Raising a lower bound a few operators at a time: 8 electrons in 6 orbitals of CrO₄²⁻ with its Cr–O5 bond stretched to 2.90 Å

CrO₄²⁻, tetrahedral at the metal, with its Cr–O5 bond stretched from 1.65 to 2.90 Å. We keep 8 electrons in 6 localized RHF/def2-SVP orbitals, and freeze the other 50. Filled in the mean field: 1 = s(O5), 2 = d(Cr), 3 = px(O5), 4 = pz(O5). Empty: 5 = py(O5), 6 = d′(Cr).

Let a_p and b_p remove an up and a down electron from orbital p, and E_pq = a_p†a_q + b_p†b_q. Then H = Σ h_pq E_pq + ½ Σ (pq|rs) (E_pq E_rs − δ_qr E_ps) is defined by these rounded integrals, with h_pq = h_qp and (pq|rs) = (qp|rs) = (rs|pq). Any others are set to zero. That can drop small repulsion integrals. With that and the rounding, this H is only a model of the active space. Energies are in millihartree.
h11 = −4820, h22 = −2121, h33 = −4188, h44 = −4188, h55 = −3791, h66 = −1638, h12 = 70, h15 = −45, h25 = 611, h36 = −40, h46 = 5
(11|11) = 782, (11|22) = 239, (11|33) = 755, (11|44) = 755, (11|55) = 664, (11|66) = 175, (22|22) = 638, (22|33) = 234, (22|44) = 234, (22|55) = 298, (22|66) = 590, (33|33) = 786, (33|44) = 707, (33|55) = 625, (33|66) = 174, (44|44) = 786, (44|55) = 625, (44|66) = 174, (55|55) = 623, (55|66) = 239, (66|66) = 633
(12|12) = 12, (13|13) = 154, (14|14) = 154, (15|15) = 129, (23|23) = 3, (24|24) = 3, (25|25) = 84, (26|26) = 17, (34|34) = 39, (35|35) = 33, (45|45) = 33, (56|56) = 4
(11|12) = −4, (11|15) = −10, (11|25) = −140, (11|36) = 10, (22|12) = 5, (22|15) = 30, (22|25) = 128, (22|36) = −2, (33|12) = −7, (33|15) = 2, (33|25) = −129, (33|36) = 10, (44|12) = −7, (44|15) = 2, (44|25) = −129, (44|36) = 9, (55|12) = −8, (55|15) = 11, (55|25) = −105, (55|36) = 7, (66|12) = 7, (66|15) = 24, (66|25) = 133, (66|36) = −3
(12|15) = −38, (12|25) = 7, (13|16) = 3, (13|23) = −3, (13|35) = 4, (14|24) = −3, (14|45) = 4, (15|25) = 2, (23|35) = −10, (24|45) = −10, (25|36) = −3, (26|56) = 5

E₀ is the lowest energy of this finite-basis H for 8 electrons with total spin 0. ⟨H⟩ is linear in the moments γ_pq = ⟨E_pq⟩ and Γ(pq|rs) = ⟨E_pq E_rs⟩ − δ_qr γ_ps, the spin-free one- and two-electron reduced density matrices (RDMs). As H is real, we can take the state to be real, with γ_pq = γ_qp and Γ(pq|rs) = Γ(rs|pq) = Γ(qp|sr). Minimizing ⟨H⟩ over all values of the moments that meet a chosen set of necessary conditions is a semidefinite program, and gives a lower bound (the variational 2-RDM method, or bootstrap).

Our operators are the excitations E_pq, the triplet excitations M_pq = √6 b_p†a_q, the singlet pairs S_pq = b_q a_p + b_p a_q, the triplet pairs T_pq = √6 a_q a_p, the hole pairs S† and T†, and c_p = √2 a_p and c†. The square roots only clear fractions. Averaging a state over all directions of its spin leaves γ and Γ unchanged, so we always do so, for trial states too. Then γ and Γ determine the averages of our operators' products. Normal ordering gives
⟨E_pq†E_rs⟩ = δ_pr γ_qs + Γ(qp|rs)
⟨M_pq†M_rs⟩ = 3δ_pr γ_qs − Γ(qp|rs) − 2Γ(qs|rp)
⟨S_pq†S_rs⟩ = Γ(pr|qs) + Γ(ps|qr)
⟨T_pq†T_rs⟩ = Γ(pr|qs) − Γ(ps|qr)
For holes, add 2δ_pq w_rs + 2δ_rs w_pq − δ_ps w_rq − δ_rq w_ps to each Γ(pq|rs), where w = δ − γ.

The N-representability conditions that we impose are:
- Sum rules, two for the number of electrons and one for the total spin: Σ γ_pp = 8, Σ_r Γ(pq|rr) = 7γ_pq and Σ_r Γ(pr|rq) = −2γ_pq.
- Box bounds: 0 ≤ γ_pp ≤ 2, 0 ≤ Γ(pp|qq) ≤ 4, and any other γ is within ±1 and Γ within ±2.
- ⟨A†A⟩ ≥ 0 for each single operator A above.
- The square O†O has ⟨O†O⟩ ≥ 0 for every real combination O of the operators in a chosen basis, so that their moment matrix ⟨A†B⟩ is positive semidefinite. It has a block for each type of operator, and the constant 1 counts as type E. Complete blocks give the P (S, T), Q (S†, T†) and G (E, M) conditions.

This H is small enough to diagonalize, so we do that first. To make a trial state, we take the main kets of the exact lowest state, and optimize and round their amplitudes. This trial state, which we don't normalize, gives an upper bound. In its kets, pq creates the singlet pair a_p†b_q† + a_q†b_p†, and pp creates a_p†b_p†.
ψ = 10|11 25 36 44⟩ + 7|11 22 33 44⟩ − 7|11 22 36 44⟩ + 6|11 25 33 46⟩ − 4|11 22 33 46⟩ + 4|11 26 35 44⟩ + 2|11 26 33 45⟩ − |11 25 33 44⟩ − |11 33 44 55⟩
Its energy is U ≈ −16710.283. The orbitals hold 2.00, 1.30, 1.33, 1.76, 0.70 and 0.91 electrons. By the gap we mean U minus the lower bound, and by a gain or loss a rise or fall of the lower bound. We also solve with complete blocks beforehand, and use that bound and E₀ to judge our progress and decide when to stop.

We start with the operators that come nearest to annihilating ψ, those whose ⟨A†A⟩ in ψ is under 0.3 times its average over all states with this number and spin:
Block E: E12, E13, E14, E15, E16, E26, E35, E45
Block M: M11, M12, M13, M14, M15, M16, M25, M36, M42, M45, M46
Block S: S26, S35, S55, S66
Block S†: all but S23†, S24†, S25†, S35†, S36†, S46†, S55†, S56† and S66†
Block T: T25, T56
Block T†: T12†, T13†, T14†, T15†, T16†, T34†, T46†
Block c†: c1†
The bound is then −20922.

At each step we look for single operators or small groups that would rule out the current minimizer, and shortlist them, mainly by cheap estimates that use ψ. We try each candidate by solving again, and keep the one that raises the bound most per operator. Those that we show or work through are picked afterwards: the winner, and a sample that favours large gains and violations. Choices are made before rounding, and ties or very near ties are broken arbitrarily. Gains, losses and computed bounds follow from the rounded gaps, so a very small gain or loss shows as zero. Moments, matrix entries, weights and other diagnostics are each rounded from unrounded values, so they can disagree in the last digits, or show as zero when small. Numbers are computed in floating point unless they are called proved. Proved bounds are rounded outwards, and the windows between them come from the printed numbers. By the minimizer we mean the optimal moments, taken near their analytic centre if they aren't unique.

In tables, O combines the new operators, and perhaps some already in the basis, so that its square has a negative average at the minimizer.

Steps 1 to 5, showing only what we keep:
step | gap | add | O | ⟨O†O⟩ | in ψ | gain
1 | 4212 | S25† | S22† + S25† | −10 | 1.2 | 1250
2 | 2962 | S55† | S33† + S55† | −8.0 | 1.2 | 583
3 | 2379 | E33, E52, E66 | E52 + 0.8 E66 − 0.6 E33 | −5.4 | 2.0 | 766
4 | 1613 | E22 | E22 + E52 + 0.5 E66 | −1.9 | 3.5 | 409
5 | 1204 | 1 | E15 + 0.5 E22 − 0.7 | −0.53 | 0.056 | 370

The dual solution is a certificate: it writes ⟨H⟩ as the bound plus nonnegative terms, such as weighted squares. A term's slack is its value in ψ, so the slacks add up to the gap and show where the bound, or ψ, falls short. In a tight certificate, an operator's square can therefore have a large weight only if the operator nearly annihilates ψ. A certificate's split into squares isn't unique, so squares that we quote in different places can come from different splits.

Step 6. The gap is 834. We try 29 candidates, and show 7.
Slack in each block or other part of the certificate, leaving out any that rounds to zero: box bounds 363, single operators 59, E 356, M 7, S 2, S† 47.
Terms with most slack, taking at most one from each block: the square of E66 + 0.74 E22 + 0.59 E52 − 1.11 + … with weight 396 has 330; 240(1 + γ25) has 113.
The off-diagonal moments that lower the minimizer's energy most, relative to ψ, are γ25 = −1 (−0.53 in ψ; coefficient 1222 in ⟨H⟩, counting every term with this moment), Γ(22|25) = −1.34 (−0.53 in ψ; coefficient 256 in ⟨H⟩) and Γ(25|66) = −1.27 (−0.51 in ψ; coefficient 266 in ⟨H⟩).
add | O | ⟨O†O⟩ | in ψ | gain
E25 | E25 + 0.7 E22 + 0.5 E52 | −2.7 | 0.70 | 448
E56 | E16 − 0.9 E56 | −3.1 | 0.88 | 22
M33 | M36 − 0.9 M33 | −7.7 | 1.8 | 71
M66 | M36 + 0.9 M66 | −10 | 2.4 | 47
S22, S25 | S25 + S66 + 0.8 S22 | −16 | 0.3 | 171
S35† | S13† + 0.9 S35† | −3.3 | 0.14 | 18
S66† | S22† + 0.9 S66† | −5.3 | 0.29 | 54
We keep E25, which moves an electron from py(O5) to d(Cr).

Step 7. The gap is 386. We try 30 candidates, and show 10.
Off the diagonal, the energy is lowered most by Γ(25|44) = −0.19 (−0.92 in ψ; coefficient −258 in ⟨H⟩), Γ(15|51) = −1.59 (−0.70 in ψ; coefficient 129 in ⟨H⟩) and Γ(11|25) = −0.66 (−1.06 in ψ; coefficient −280 in ⟨H⟩).
The minimizer has Γ(26|65) = −2 (0.07 in ψ; coefficient 10 in ⟨H⟩), Γ(22|66) = 0.74, Γ(25|66) = −0.33, Γ(26|62) = −0.44, Γ(55|66) = 0.80 and Γ(56|65) = −0.30. For O = S26 + S56,
⟨O†O⟩ = [Γ(22|66) + Γ(26|62)] + [Γ(55|66) + Γ(56|65)] + 2[Γ(25|66) + Γ(26|65)] = 0.30 + 0.50 − 4.66 = −3.86, against 0.24 in ψ.
Adding S56 would constrain Γ(26|65) and Γ(36|55), whose box-bound terms have slack 16 + 9 = 25. It gains 25.
Other candidates:
add | O | ⟨O†O⟩ | in ψ | gain
E32 | E35 − 0.9 E32 | −2.7 | 0.76 | 38
E36 | E36 − 0.8 E22 + 0.7 E33 | −5.5 | 1.4 | 113
E63 | E22 − E63 − 0.8 E33 | −5.2 | 2.4 | 91
M33 | M36 − 0.9 M33 | −7.6 | 1.8 | 67
M61 | M13 − 0.7 M61 | −6.5 | 1.6 | 11
M66 | M36 + 0.8 M66 | −8.1 | 1.9 | 60
S35† | S13† + S35† | −3.9 | 0.18 | 20
S36† | S11† + 0.9 S36† | −6.6 | 1.0 | 33
S66† | S22† + 0.9 S66† | −6.3 | 0.29 | 51
We keep E36, which moves an electron from d′(Cr) to px(O5).

Step 8. The gap is 272.8. We try 30 candidates, and show 11.
Terms with most slack: the square of E66 + 0.96 E22 + 0.46 E25 − 1.43 + … with weight 326 has 45; 23(2 − Γ(23|35)) has 36.
(a) The minimizer has Γ(26|26) = −2 (0.00 in ψ; coefficient 17 in ⟨H⟩), γ22 = 1.26, γ66 = 0.64, Γ(22|22) = 0.59 and Γ(66|66) = 0.01. For O = S22† + 0.8 S66†,
⟨O†O⟩ = [4 − 4γ22 + 2Γ(22|22)] + 0.64[4 − 4γ66 + 2Γ(66|66)] + 3.2Γ(26|26) = 0.14 + 0.93 − 6.40 = −5.33, against 0.23 in ψ.
Adding S66† would constrain Γ(26|26) and Γ(26|56), whose box-bound terms have slack 34 + 20 = 54. It gains 50.8.
(b) The minimizer has Γ(26|65) = −2 (0.07 in ψ; coefficient 10 in ⟨H⟩), Γ(26|56) = −2 (0.00 in ψ; coefficient 10 in ⟨H⟩), Γ(26|62) = −0.53 and Γ(56|65) = −0.13. For O = E26 + 0.9 E56 + 0.9 E62,
⟨O†O⟩ = [γ66 + Γ(26|62)] + 0.81[γ66 + Γ(56|65)] + 0.81[γ22 + Γ(26|62)] + 1.8Γ(26|65) + 1.8Γ(26|26) + 1.62Γ(26|56) = 0.11 + 0.41 + 0.59 − 3.60 − 3.60 − 3.24 = −9.33, against 1.4 in ψ.
Adding E56 and E62 would constrain Γ(26|26), Γ(26|56), Γ(16|65) and Γ(26|65), whose box-bound terms have slack 34 + 20 + 16 + 14 = 84. They gain 84.5, and separately they gain 33.1 and 27.3.
Gains from other candidates: E31 → 26.8; E32 → 38.6; E62 → 27.3; M31 → 11.6; M33 → 44.4; M44 → 8.7; M61 → 11.3; S22 → 32.5; T56† → 14.4.
We keep S66†, which puts a singlet pair into d′(Cr).

Step 9. The gap is 222.0. We try 29 candidates, and show 13.
(a) The minimizer has Γ(23|35) = 2 (0.48 in ψ; coefficient −20 in ⟨H⟩), Γ(35|53) = −1.58 (−0.69 in ψ; coefficient 33 in ⟨H⟩), γ22 = 1.24, γ25 = −0.32, γ55 = 1.58 and Γ(23|32) = −0.80. For O = E35 − 0.9 E32,
⟨O†O⟩ = [γ55 + Γ(35|53)] + 0.81[γ22 + Γ(23|32)] − 1.8[γ25 + Γ(23|35)] = 0.00 + 0.36 − 3.02 = −2.66, against 0.76 in ψ.
Adding E32 would constrain Γ(23|35), whose box-bound term has slack 35. It gains 38.7.
(b) The minimizer has Γ(13|35) = −2 (0.00 in ψ; coefficient 8 in ⟨H⟩), Γ(11|33) = 3.13, Γ(13|31) = −1.57, Γ(15|33) = −0.03 and Γ(33|55) = 2.78. For O = S35 + 0.9 S13,
⟨O†O⟩ = [Γ(33|55) + Γ(35|53)] + 0.81[Γ(11|33) + Γ(13|31)] + 1.8[Γ(13|35) + Γ(15|33)] = 1.20 + 1.26 − 3.65 = −1.19, against 1.3 in ψ.
Adding S13 would constrain Γ(13|35), whose box-bound term has slack 0. It gains 6.3.
(c) The minimizer has Γ(26|65) = −2 (0.07 in ψ; coefficient 10 in ⟨H⟩) and γ55 = 1.58 (0.70 in ψ). For A = T56† and B = T26†,
⟨A†A⟩ = 6 − 3γ55 − 3γ66 + Γ(55|66) − Γ(56|65) = 0.15
⟨A†B⟩ = −3γ25 + Γ(25|66) − Γ(26|65) = 2.65, ⟨B†B⟩ = 6 − 3γ22 − 3γ66 + Γ(22|66) − Γ(26|62) = 1.47
So O = A − 0.8B has ⟨O†O⟩ = −3.1, against 1.0 in ψ.
Adding T26† and T56† would constrain Γ(16|65) and Γ(26|65), whose box-bound terms have slack 16 + 15 = 31. They gain 37.8, and separately they gain 2.7 and 14.7.
Gains from other candidates: E44 → 63.8; E55 → 61.5; M31 → 11.6; M33 → 43.9; M44 → 8.5; M55 → 5.2; M56 → 15.5; S35† → 17.3; S35† and S56† → 42.8; S56† → 36.7.
We keep E44, which counts the electrons in pz(O5). The new certificate has E44 in the square of E22 + 0.98 E66 + 0.5 E25 + 0.2 E52 − 0.18 E44 − 1.04 + …, with weight 266, and its cross terms with E44 supply −69 of the coefficient −258 of Γ(25|44) in ⟨H⟩.

Step 10. The gap is 158.2. We try 29 candidates, and show 10.
Slack by part: box bounds 96, single operators 3, E 42, M 4, S 4, S† 9.
Terms with most slack: 24(2 + Γ(26|65)) has 50; the square of E66 + 0.98 E22 + 0.52 E25 − 1.08 + … with weight 302 has 37.
Off the diagonal, the energy is lowered most by Γ(25|33) = −0.33 (−0.68 in ψ; coefficient −258 in ⟨H⟩), Γ(11|25) = −0.77 (−1.06 in ψ; coefficient −280 in ⟨H⟩) and Γ(13|31) = −1.54 (−1.33 in ψ; coefficient 154 in ⟨H⟩).
The minimizer has Γ(26|65) = −2 (0.07 in ψ; coefficient 10 in ⟨H⟩), Γ(22|66) = 0.59, Γ(25|66) = −0.33, Γ(26|62) = −0.58, Γ(55|66) = 0.66 and Γ(56|65) = −0.09. For O = T56 − 0.9 T26,
⟨O†O⟩ = [Γ(55|66) − Γ(56|65)] + 0.81[Γ(22|66) − Γ(26|62)] − 1.8[Γ(25|66) − Γ(26|65)] = 0.75 + 0.95 − 3.01 = −1.31, against 3.2 in ψ.
Adding T26 would constrain Γ(26|65), whose box-bound term has slack 50. It gains 3.2.
Other candidates:
add | O | ⟨O†O⟩ | in ψ | gain
E31 | E35 + 0.9 E31 | −3.3 | 0.56 | 26.5
E56 | E16 − 0.9 E56 | −3.2 | 0.88 | 67.4
M31 | M16 − 0.9 M31 | −10 | 1.6 | 11.8
M33 | M15 − 0.9 M33 | −6.1 | 1.6 | 27.0
M66 | M15 + 0.8 M66 | −5.2 | 1.8 | 57.0
S56 | S26 + 0.9 S56 | −3.7 | 0.17 | 60.4
S35† | S13† + S35† | −4.0 | 0.18 | 16.2
S56† | S16† − 0.8 S56† | −2.5 | 0.80 | 57.1
T35† | T13† + 0.8 T35† | −2.6 | 1.0 | 15.3
We keep E56, which moves an electron from d′(Cr) to py(O5).

Step 11. The gap is 90.8. We try 29 candidates.
Slack by part: box bounds 21, single operators 3, E 53, M 2, S 2, S† 10.
Terms with most slack: the square of E66 + E22 + 0.53 E25 − 1.03 + … with weight 296 has 38; 6.0(2 + Γ(13|16)) has 12; 10(1 + γ46) has 9.
Off the diagonal, the energy is lowered most by Γ(25|33) = −0.54 (−0.68 in ψ; coefficient −258 in ⟨H⟩), Γ(25|25) = −0.41 (−0.02 in ψ; coefficient 84 in ⟨H⟩), Γ(14|41) = −1.95 (−1.76 in ψ; coefficient 154 in ⟨H⟩) and Γ(11|25) = −0.98 (−1.06 in ψ; coefficient −280 in ⟨H⟩).
As a check, we then solve for each operator not yet in block E, with these gains: E11 → 0.4; E21 → 1.3; E23 → 0.0; E24 → 0.0; E31 → 11.6; E32 → 0.9; E34 → 0.0; E41 → 0.0; E42 → 0.0; E43 → 0.0; E46 → 4.7; E51 → 0.2; E53 → 0.2; E54 → 0.0; E55 → 0.4; E61 → 11.4; E62 → 4.6; E63 → 0.1; E64 → 0.0; E65 → 2.7.
And for each not yet in block M: M21 → 1.1; M22 → 1.2; M23 → 0.0; M24 → 0.0; M26 → 0.0; M31 → 11.5; M32 → 0.0; M33 → 2.1; M34 → 0.0; M35 → 0.0; M41 → 0.0; M43 → 0.2; M44 → 0.2; M51 → 0.0; M52 → 1.2; M53 → 0.0; M54 → 0.0; M55 → 0.5; M56 → 0.0; M61 → 11.2; M62 → 0.0; M63 → 0.0; M64 → 0.0; M65 → 0.0; M66 → 1.8.
The best of these is also the best of our candidates. We keep E31, which moves an electron from s(O5) to px(O5).

If a square averages to −v at the minimizer, forcing it up to zero should raise the bound by about kv²/2, where k is its stiffness. A new operator often gains more than that, since it allows other squares too. One extra solve gives the stiffness of every square: 1/k = gᵀ(∇²Φ)⁻¹g, where g is the gradient of that average with respect to the independent moments, and Φ = −μ Σ log det is the interior-point solver's barrier, summed over the blocks and scalar inequalities, at the central path's point with μ = gap/200. These estimates can be a poor guide, so we leave them out at steps where box bounds account for much of the gap.

Step 12. The gap is 79.2. We try 30 candidates, and show 6.
The minimizer has Γ(46|66) = −0.73 (0.00 in ψ; coefficient 0 in ⟨H⟩), γ66 = 0.72 (0.91 in ψ), Γ(44|66) = 1.40, Γ(46|64) = −0.65 and Γ(66|66) = 0.00. For O = M46 − 0.6 M66,
⟨O†O⟩ = [3γ66 − 2Γ(44|66) − Γ(46|64)] + 0.36[3γ66 − 3Γ(66|66)] + 3.6Γ(46|66) = 0.01 + 0.78 − 2.63 = −1.84, against 1.0 in ψ.
Adding M66 would give the enlarged matrix the lowest eigenvalue −1.5, whose eigenvector's square has stiffness 0.061, which suggests a gain of 0.1. It gains 2.0.
Other candidates:
add | lowest eigenvector of the enlarged matrix | eigenvalue −v | eigenvector's square in ψ | k | kv²/2 | gain
M41, M61 | 0.9 M41 − 0.5 M61 + 0.07 M13 + 0.05 M42 + … | −1.5 | 1.0 | 4.1 | 4.6 | 4.2
M65 | 0.7 M45 − 0.6 M65 + 0.3 M13 + 0.04 M16 + … | −1.2 | 0.35 | 0.12 | 0.1 | 0.2
S25 | 0.9 S66 + 0.5 S25 + 0.2 S55 | −0.53 | 0.30 | 17 | 2.4 | 3.1
S56 | 0.8 S26 + 0.5 S56 + 0.2 S35 | −0.31 | 0.029 | 7.2 | 0.3 | 8.3
T25† | 0.7 T25† − 0.6 T15† − 0.3 T12† | −0.26 | 0.10 | 65 | 2.2 | 2.5
We keep S56, which takes a singlet pair from py(O5) and d′(Cr).

Step 13. The gap is 70.9. We try 30 candidates, and show 7.
(a) The minimizer has γ46 = −1 (−0.13 in ψ; coefficient 10 in ⟨H⟩), Γ(44|46) = −0.73 (−0.13 in ψ; coefficient 0 in ⟨H⟩), γ66 = 0.54 (0.91 in ψ), γ44 = 1.99, Γ(44|44) = 1.98 and Γ(46|64) = −0.52. For O = E46 + 0.4 E44,
⟨O†O⟩ = [γ66 + Γ(46|64)] + 0.16[γ44 + Γ(44|44)] + 0.8[γ46 + Γ(44|46)] = 0.02 + 0.64 − 1.38 = −0.72, against 0.76 in ψ.
Adding E46 would give eigenvalue −1.0 and stiffness 1.3, so we expect 0.7. It gains 5.4.
(b) The minimizer has Γ(46|55) = −1.18 (−0.03 in ψ; coefficient 0 in ⟨H⟩), γ55 = 0.63, Γ(46|46) = 0.00 and Γ(55|55) = 0.37. For O = E46 + 0.8 E55 + 0.4 E64,
⟨O†O⟩ = [γ66 + Γ(46|64)] + 0.64[γ55 + Γ(55|55)] + 0.16[γ44 + Γ(46|64)] + 2.24Γ(46|55) + 0.8Γ(46|46) = 0.02 + 0.64 + 0.24 − 2.64 + 0.00 = −1.74, against 1.0 in ψ.
Adding E46, E55 and E64 would give eigenvalue −1.8 and stiffness 0.33, so we expect 0.5. They gain 9.5, and separately they gain 5.4, 0.6 and 0.0.
Gains from other candidates: M21 → 3.4; M65 → 0.1; T25† → 4.7; T26† and T56† → 3.7; c4† and c6† → 5.2.
We keep E46, which moves an electron from d′(Cr) to pz(O5). The new certificate has E46 in the square of E12 + 0.47 E46 − 0.32 E15 + 0.54 + …, with weight 20, and its cross terms with E46 supply all of the coefficient 10 of γ46 in ⟨H⟩.

Step 14. The gap is 65.5. We try 30 candidates, and show 11.
Terms with most slack: the square of E22 + 0.97 E66 + 0.53 E25 − 1.04 + … with weight 272 has 35; the square of S15† − 0.92 S11† − 0.69 S22† − 0.41 S55† + … with weight 20 has 11.
The minimizer has γ46 = −0.74 (−0.13 in ψ; coefficient 10 in ⟨H⟩), γ44 = 1.706, γ66 = 0.59, Γ(44|44) = 1.42, Γ(44|46) = −0.53, Γ(44|66) = 0.89 and Γ(46|64) = −0.01. For O = S44† − 0.5 S46†,
⟨O†O⟩ = [4 − 4γ44 + 2Γ(44|44)] + 0.25[2 − γ44 − γ66 + Γ(44|66) + Γ(46|64)] − [2Γ(44|46) − 2γ46] = 0.02 + 0.15 − 0.42 = −0.25, against 0.11 in ψ.
Adding S46† would give eigenvalue −0.32 and stiffness 0.71, so we expect less than 0.1. It gains 0.1.
Other candidates:
add | eigenvector | −v | in ψ | k | kv²/2 | gain
E63 | 0.6 E36 + 0.6 E25 − 0.3 E63 − 0.3 E66 + … | −0.11 | 0.52 | 20 | 0.1 | 0.3
E64 | 0.6 E66 + 0.5 E64 + 0.4 E46 − 0.3 E44 + … | −0.53 | 0.86 | 6.3 | 0.9 | 3.5
M22 | 0.7 M36 − 0.6 M22 + 0.4 M12 + 0.2 M25 + … | −0.71 | 0.76 | 0.55 | 0.1 | 3.2
M26 | 0.8 M16 − 0.5 M14 − 0.3 M13 − 0.2 M26 + … | −0.029 | 0.061 | 340 | 0.1 | 0.8
M55 | 0.7 M36 + 0.6 M55 + 0.5 M46 − 0.06 M12 + … | −0.74 | 0.82 | 0.26 | 0.1 | 0.4
M66 | 0.9 M46 − 0.5 M66 + 0.1 M12 + 0.09 M25 + … | −0.75 | 0.63 | 3.4 | 1.0 | 2.2
S22, S25 | 0.7 S66 + 0.6 S25 + 0.4 S22 + 0.3 S55 | −0.82 | 0.10 | 31 | 10 | 6.1
S25 | 0.8 S66 + 0.5 S25 − 0.05 S55 | −0.45 | 0.34 | 12 | 1.2 | 1.5
S35† | 0.7 S35† + 0.5 S13† + 0.4 S26† − 0.3 S45† + … | −0.21 | 0.073 | 2.1 | <0.1 | 1.0
T25† | 0.7 T25† − 0.7 T15† − 0.3 T12† + … | −0.32 | 0.10 | 61 | 3.1 | 3.4
We keep E64, which moves an electron from pz(O5) to d′(Cr). The new certificate has E64 in the square of E66 + 0.83 E22 + 0.03 E64 − 1.45 + …, with weight 160.

Step 15. The gap is 62.0. We try 29 candidates, and show 9.
Slack by part: single operators 2, E 42, M 3, S 2, S† 13.
(a) The minimizer has γ12 = −0.14 (0.00 in ψ; coefficient 140 in ⟨H⟩) and Γ(22|55) = 0.35 (0.70 in ψ). For A = T15† and B = T25†,
⟨A†A⟩ = 6 − 3γ11 − 3γ55 + Γ(11|55) − Γ(15|51) = 0
⟨A†B⟩ = −3γ12 + Γ(12|55) − Γ(15|52) = 0.35, ⟨B†B⟩ = 6 − 3γ22 − 3γ55 + Γ(22|55) − Γ(25|52) = 0
So O = A − B has ⟨O†O⟩ = −0.70, against 0.20 in ψ.
Adding T25† would give eigenvalue −0.38 and stiffness 42, so we expect 3.0. It gains 3.8.
(b) The minimizer has Γ(26|56) = −0.36 (0.00 in ψ; coefficient 10 in ⟨H⟩), Γ(22|22) = 1.11, Γ(22|25) = −0.53, Γ(22|55) = 0.35, Γ(25|52) = 0.30, Γ(26|26) = −0.18 and Γ(66|66) = 0. For O = S66 + 0.8 S25 + 0.4 S22,
⟨O†O⟩ = 2Γ(66|66) + 0.64[Γ(22|55) + Γ(25|52)] + 0.32Γ(22|22) + 3.2Γ(26|56) + 1.6Γ(26|26) + 1.28Γ(22|25) = 0.00 + 0.42 + 0.36 − 1.15 − 0.29 − 0.68 = −1.34, against 0.28 in ψ.
Adding S22 and S25 would give eigenvalue −0.81 and stiffness 28, so we expect 9.2. They gain 5.6, and separately they gain 0.8 and 1.3.
Gains from other candidates: E65 → 1.1; M22 → 3.7; M22 and M52 → 6.2; M35 → 0.1; M52 → 2.8; S25 → 1.3; S23† and S35† → 1.8.
We keep T25†, which puts a triplet pair into d(Cr) and py(O5).

Step 16. The gap is 58.2. We try 30 candidates, and show 9.
(a) The minimizer has Γ(23|35) = 1.04 (0.48 in ψ; coefficient −20 in ⟨H⟩), Γ(33|33) = 1.18 (0.66 in ψ), γ33 = 1.57, γ55 = 0.64, Γ(22|55) = 0.54, Γ(25|33) = −0.65 and Γ(25|52) = 0.50. For O = M25 + 0.8 M33,
⟨O†O⟩ = [3γ55 − 2Γ(22|55) − Γ(25|52)] + 0.64[3γ33 − 3Γ(33|33)] − 1.6[2Γ(23|35) + Γ(25|33)] = 0.34 + 0.75 − 2.29 = −1.20, against 1.1 in ψ.
Adding M33 would give eigenvalue −0.75 and stiffness 0.35, so we expect 0.1. It gains 0.1. The new minimizer satisfies this square mainly by moving Γ(23|35) from 1.04 to 0.60.
(b) The minimizer has Γ(26|56) = −0.55 (0.00 in ψ; coefficient 10 in ⟨H⟩) and Γ(66|66) = 0. For O = S66 + 0.6 S25,
⟨O†O⟩ = 2Γ(66|66) + 0.36[Γ(22|55) + Γ(25|52)] + 2.4Γ(26|56) = 0.00 + 0.37 − 1.32 = −0.95, against 0.43 in ψ.
Adding S25 would give eigenvalue −0.70 and stiffness 12, so we expect 2.9. It gains 2.8.
(c) The minimizer has Γ(35|56) = 0.62 (0.01 in ψ; coefficient 0 in ⟨H⟩), Γ(35|53) = −0.56 and Γ(56|65) = −0.11. For O = E35 − 0.7 E65,
⟨O†O⟩ = [γ55 + Γ(35|53)] + 0.49[γ55 + Γ(56|65)] − 1.4Γ(35|56) = 0.08 + 0.26 − 0.87 = −0.53, against 0.43 in ψ.
Adding E65 would give eigenvalue −0.64 and stiffness 1.8, so we expect 0.4. It gains 1.3.
Gains from other candidates: E62 → 0.1; M35 → 0.1; M52 → 1.5; M66 → 0.5; S22 → 0.6; S23† and S35† → 1.1.
We keep S25, which takes a singlet pair from d(Cr) and py(O5).

Step 17, showing only what we keep:
step | gap | add | O | ⟨O†O⟩ | in ψ | gain
17 | 55.4 | S22 | S66 + 0.6 S25 + 0.5 S22 | −0.61 | 0.092 | 4.3

Step 18. The gap is 51.1. We try 41 candidates, and show 4.
Gains from some candidates: M22 and M52 → 1.3; M52 → 0.8; S23 → 0.4; S56† → 0.1.
A larger group can help where its members can't. So when progress is slow, we may also add many of a block's operators at once, and repeatedly drop those that the certificate needs least. Of the groups along the way that are small enough for one step (never over 14) and keep over 15% of the gain that the pruning starts with, we take the one that gains most per operator. Blocks that are hardly violated or lack fewer than four operators are left out. A dash means that the operators added gain too little to be worth pruning, or that pruning left no such group.
block | lowest eigenvalue if complete | missing operators | gain from all | group left by pruning | its gain | per operator
E | −0.38 | 17 | 2.7 | E21, E23 | 1.6 | 0.80
M | −1.4 | 25 | 4.6 | M22, M55 | 1.4 | 0.70
S | −0.62 | 14 | 1.0 | – | – | –
S† | −0.69 | 6 | 3.2 | S23†, S24†, S35† | 2.9 | 1.0
T | −0.051 | 13 | 0.0 | – | – | –
T† | −0.38 | 7 | 0.7 | – | – | –
We keep S23†, S24† and S35†.
Along the way we also measured E21 alone, which would have gained 1.5. That is more per operator than our choice, but we take only groups from pruning.

With 22 operators added, the bound is −16758.5 and the gap is 48.2. We stop here, because little is left to gain in this way.

To judge what completing one block would gain, we can add up kv²/2 over the negative eigenvectors that it would have at the last minimizer:
block | lowest eigenvalue | Σ kv²/2 | gain
E | −0.25 | 0.1 | 1.6
M | −0.89 | 0.1 | 2.3
S | −0.39 | <0.1 | 0.9
S† | −0.44 | <0.1 | 0.3
T | −0.36 | 0.1 | 0.0
T† | −0.56 | 0.1 | 0.5
Completing every block, which gives all of P, Q and G, would leave a gap of 43.7. Adding the T1 and T2 conditions as well, ⟨O†O + OO†⟩ ≥ 0 for every cubic O, would leave 36.8.

The sum-of-squares certificate for the conditions that we chose, rounded to rational numbers and verified in exact arithmetic, proves E₀ ≥ −16758.5. These are some of its main squares:
weight | operator | slack
323 | E22 + 0.94 E66 + 0.51 E25 − 1.17 + … | 27.9
246 | S11† + 0.16 S33† + 0.16 S44† + 0.13 S55† + … | 1.3
38 | S26 + 0.26 S56 + 0.04 S35 | 3.0
8.4 | S45† − 0.5 S24† + 0.18 S26† − 0.07 S35† + … | 0.1
8.2 | S35† − 0.53 S23† + 0.03 S24† + … | 0.1
3.4 | E36 + 0.63 E33 + 0.34 E44 − 1.19 + … | 2.2
To see why E66 and the constant go together, note that E66|11 25 36 44⟩ = |11 25 36 44⟩. So this ket of ψ is annihilated by E66 − 1. Its square averages to 0.087 in ψ, against 0.91 for E66 alone.
Since S11† puts an electron into the nearly full s(O5), it nearly annihilates ψ, and its square averages to about 0 there.
Note that S45†|11 22 33 46⟩ = −S24†|11 25 33 46⟩. These kets have amplitudes −4 and 6 in ψ, so they cancel in S45† − 0.67 S24†. Its square averages to 0.020 in ψ, against 0.067 for S45† alone.

With the trial state, we have proved −16758.5 ≤ E₀ ≤ −16710.2, a window of 48.3. Our earlier diagonalization gave E₀ ≈ −16716.1, so the lower bound is off by 42.4 and the upper by 5.9.